Rotational levels of ⁹Be¹⁹⁷Au up to J = 80

For the ²Σ⁺ state of ⁹Be¹⁹⁷Au, with electron spin ignored, let ρ = r/(2.082 Å) > 0 be the scaled bond length and z = 1 − 1/ρ. At rotational quantum number J, in cm⁻¹,

H_J = 0.4513(−d²/dρ² + J(J + 1)/ρ²) + V, V = 187000z² − 154000z³ − 321000z⁴ − 556000z⁵ + 4800000z⁶.

The constant B = 0.4513 belongs to the reduced mass 8.6179 u. V was fitted to CCSD(T)/def2-TZVPP energies from 1.80 to 2.57 Å (rms error 4 cm⁻¹ about its unrounded minimum) and made to keep a single well outside that range; the rounded numbers define H_J.

Bound the lowest eigenvalue E(J) for J ≤ 80, and the rotational constant B₀ = 0.4513⟨1/ρ²⟩ of the J = 0 state. All claims are about this model, not about experiment.

Bounds, including the coefficients of linear ones, the range of B₀'s percentage change and any figure marked "at least", are rounded outwards (lower ones down, upper ones up). Gaps and percentages come from the printed numbers.

By Sturm's theorem V ≥ 136030(z − 0.00035)² − 0.07 for all z < 1. The right side is Kratzer's potential, 136030/ρ² − 271964.8/ρ + 135934.7. Its 1/ρ² term joins the centrifugal one, leaving a Coulomb problem at any J. With g = 136030/0.4513 = 301418.125 and n = ½ + √(g + (J + ½)²),

E(J) ≥ 136030·0.99965²·(1 − g/n²) − 0.07.

At J = 0, n = 549.515824 and E ≥ 247.3; at J = 80, n = 555.385912 and E ≥ 3100.4. The curve 135000z², also under V and with its own g = 299135.830, gives a lower bound β on the next level when n is raised by 1.

Trial functions ρ^p exp(−bρ) have rational moments. For J = 0 take p = 641.6 and b = 640, so that (1283.2 − k)⟨zᵏ⁺¹⟩ = (3.2 − 2k)⟨zᵏ⟩ + k⟨zᵏ⁻¹⟩ and ⟨z⟩ = 0.00249, ⟨z²⟩ = 0.000782243, ⟨z³⟩ = 3.40×10⁻⁶, ⟨z⁴⟩ = 1.83×10⁻⁶, ⟨z⁵⟩ = 3.79×10⁻⁹ and ⟨z⁶⟩ = 7.12×10⁻⁹. The kinetic energy is 0.4513·640²/1282.2 = 144.168 and ⟨V⟩ = 146.280 − 0.524 − 0.586 − 0.002 + 0.034. The sum ε, rounded up below, is an upper bound, and with the variance σ² Temple's lower bound is ε − σ²/(β − ε).

J | Kratzer's bound | p | b | ε | σ² | β | Temple's bound
0 | 247.3 | 641.6 | 640 | 289.37 | 70.7 | 737.5 | 289.21
20 | 435.9 | 642.3 | 640 | 477.92 | 70.8 | 925.3 | 477.75
40 | 980.9 | 639.2 | 635 | 1023.39 | 73.8 | 1467.6 | 1023.21
60 | 1873.6 | 637.3 | 630 | 1919.40 | 76.6 | 2356 | 1919.22
80 | 3100.4 | 631.6 | 620 | 3155.37 | 84.5 | 3576.6 | 3155.16

At J = 80 the gap between the bounds, relative to the rotational energy 2866, is 1.9% with Kratzer's curve (300 ms) and 0.0073% with Temple's (60 ms, given β). Mixing in the powers ρ^(p−2) to ρ^(p+2) gives [3155.313866, 3155.313934], or 2.4×10⁻⁶% (4 ms, given β, p and b), and with ρ^(p−4) to ρ^(p+4) the gap is 3.5×10⁻⁸% (7 ms). Those nine functions give 289.328033 ≤ E(0) ≤ 289.328034, 477.867683 ≤ E(20) ≤ 477.867684, 1023.341352 ≤ E(40) ≤ 1023.341353, 1919.349308 ≤ E(60) ≤ 1919.349309 and 3155.313923 ≤ E(80) ≤ 3155.313924.

H_J is linear in λ = J(J + 1), so E is a minimum of linear functions and concave in λ. It lies above the chord from λ = 0 to 6480, and below the line given by the J = 0 trial function, whose ⟨1/ρ²⟩ is 1280²/(1283.2·1282.2). For all 81 values of J at once,

289.328 + 0.442281λ ≤ E(J) ≤ 289.37 + 0.449403λ.

At J = 40 (λ = 1640) this reads 1014.66884 ≤ E ≤ 1026.39092. The chord loses 8.7 there, against 42 for Kratzer's curve.

B₀ is the slope at λ = 0, so it lies between the slopes of the chords on either side. The operator is just as well defined for the unphysical λ = ±¼. Thirteen functions give E ≥ 289.215692214 at λ = −¼, E ≤ 289.328033209 at 0 and E ≥ 289.440374066 at ¼, so 0.44936342 ≤ B₀ ≤ 0.44936398. Zero-point motion thus changes the rotational constant of ⁹Be¹⁹⁷Au by −0.4292% to −0.4289%. Dunham's first-order estimate, with ω = 2√(0.4513·187000) and a₁ = −154000/187000 − 2, is B + 3B²(1 + a₁)/ω = 0.4493823, too high by at least 1.8×10⁻⁵.

Concavity also makes the rigid rotor E(0) + B₀λ an upper bound. Its certified excess, beside the usual centrifugal estimate (0.4513²/187000)λ², is:

J | excess | estimate
20 | [0.19298, 0.19323] | 0.192127
40 | [2.94268, 2.94361] | 2.9294
60 | [14.6488, 14.6509] | 14.5899
80 | [45.8890, 45.8928] | 45.734

At J = 80 the estimate is too low by at least 0.15.

Gaps and ratios use the printed bounds unless stated. Intermediate decimals and uncertified values are each rounded from full precision.